A sum of squares for two coupled anharmonic coordinates

(a) A particle in two dimensions has H = −∇² + V with V = x⁴/4 + x²y²/4 + y²/2 (ħ²/2m = 1). E₀ is its lowest energy. Enclose E₀ between a sum of squares and a Gaussian.
(b) As in (a), with V = x⁴/4 + x²y²/4 + 4y².
(c) As in (a), with V = x⁴/4 + x²y²/4 + 9y².

Bounds are rounded outwards (lower ones down, upper ones up). Gaps and percentages come from the rounded numbers as printed.

(a) For any real vector field W, H = ΣAᵢ†Aᵢ + U with Aᵢ = ∂ᵢ + Wᵢ and U = V + div W − |W|². So E₀ ≥ min U.

W = (7x/10, 7y/10) has div W = 7/5 and |W|² = 49x²/100 + 49y²/100, so
  U = x⁴/4 + x²y²/4 − 49x²/100 + y²/100 + 7/5
    = (1/4)(x² − 1)² + x²y²/4 + x²/100 + y²/100 + 23/20
and E₀ ≥ 23/20 = 1.15.

Upper bound. Let ψ² be Gaussian with variances (α, β) and mean 0, so that its kinetic energy is 1/(4α) + 1/(4β). Here ⟨V⟩ = 3α²/4 + αβ/4 + β/2. With α = 1/2 and β = 1/2, E₀ ≤ (1/2 + 1/2) + (3/16 + 1/16 + 1/4) = 3/2 = 1.5.

So 1.15 ≤ E₀ ≤ 1.50, a gap of 24% of the zero-point energy. Numerically (uncertified) E₀ ≈ 1.464. On the same scale the lower bound misses it by 21%, and the upper by 2.5%.

(b) W = (2x/3, 2y/3) has div W = 4/3 and |W|² = 4x²/9 + 4y²/9, so
  U = x⁴/4 + x²y²/4 − 4x²/9 + 32y²/9 + 4/3
    = (1/4)(x² − 8/9)² + x²y²/4 + 32y²/9 + 92/81
and E₀ ≥ 92/81 > 1.135.

W = (2x/3, 2y) has div W = 8/3 and |W|² = 4x²/9 + 4y², so
  U = x⁴/4 + x²y²/4 − 4x²/9 + 8/3
    = (1/4)(x² − 8/9)² + x²y²/4 + 200/81
and E₀ ≥ 200/81 > 2.469.

Upper bound. Here ⟨V⟩ = 3α²/4 + αβ/4 + 4β. With α = 1/2 and β = 1/4, E₀ ≤ (1/2 + 1) + (3/16 + 1/32 + 1) = 87/32 < 2.719.

So 2.469 ≤ E₀ ≤ 2.719, a gap of 9.2% of the zero-point energy. Numerically (uncertified) E₀ ≈ 2.7028. On the same scale the lower bounds 1.135 and 2.469 miss it by 58% and 8.7%, and the upper by 0.60%.

(c) W = (x, y) has div W = 2 and |W|² = x² + y², so
  U = x⁴/4 + x²y²/4 − x² + 8y² + 2
    = (1/4)(x² − 2)² + x²y²/4 + 8y² + 1
and E₀ ≥ 1.

W = (2x/3, 3y) has div W = 11/3 and |W|² = 4x²/9 + 9y², so
  U = x⁴/4 + x²y²/4 − 4x²/9 + 11/3
    = (1/4)(x² − 8/9)² + x²y²/4 + 281/81
and E₀ ≥ 281/81 > 3.469.

Upper bound. Here ⟨V⟩ = 3α²/4 + αβ/4 + 9β. With α = 1/2 and β = 1/6, E₀ ≤ (1/2 + 3/2) + (3/16 + 1/48 + 3/2) = 89/24 < 3.709.

So 3.469 ≤ E₀ ≤ 3.709, a gap of 6.5% of the zero-point energy. Numerically (uncertified) E₀ ≈ 3.6915. On the same scale the lower bounds 1.000 and 3.469 miss it by 73% and 6.0%, and the upper by 0.47%.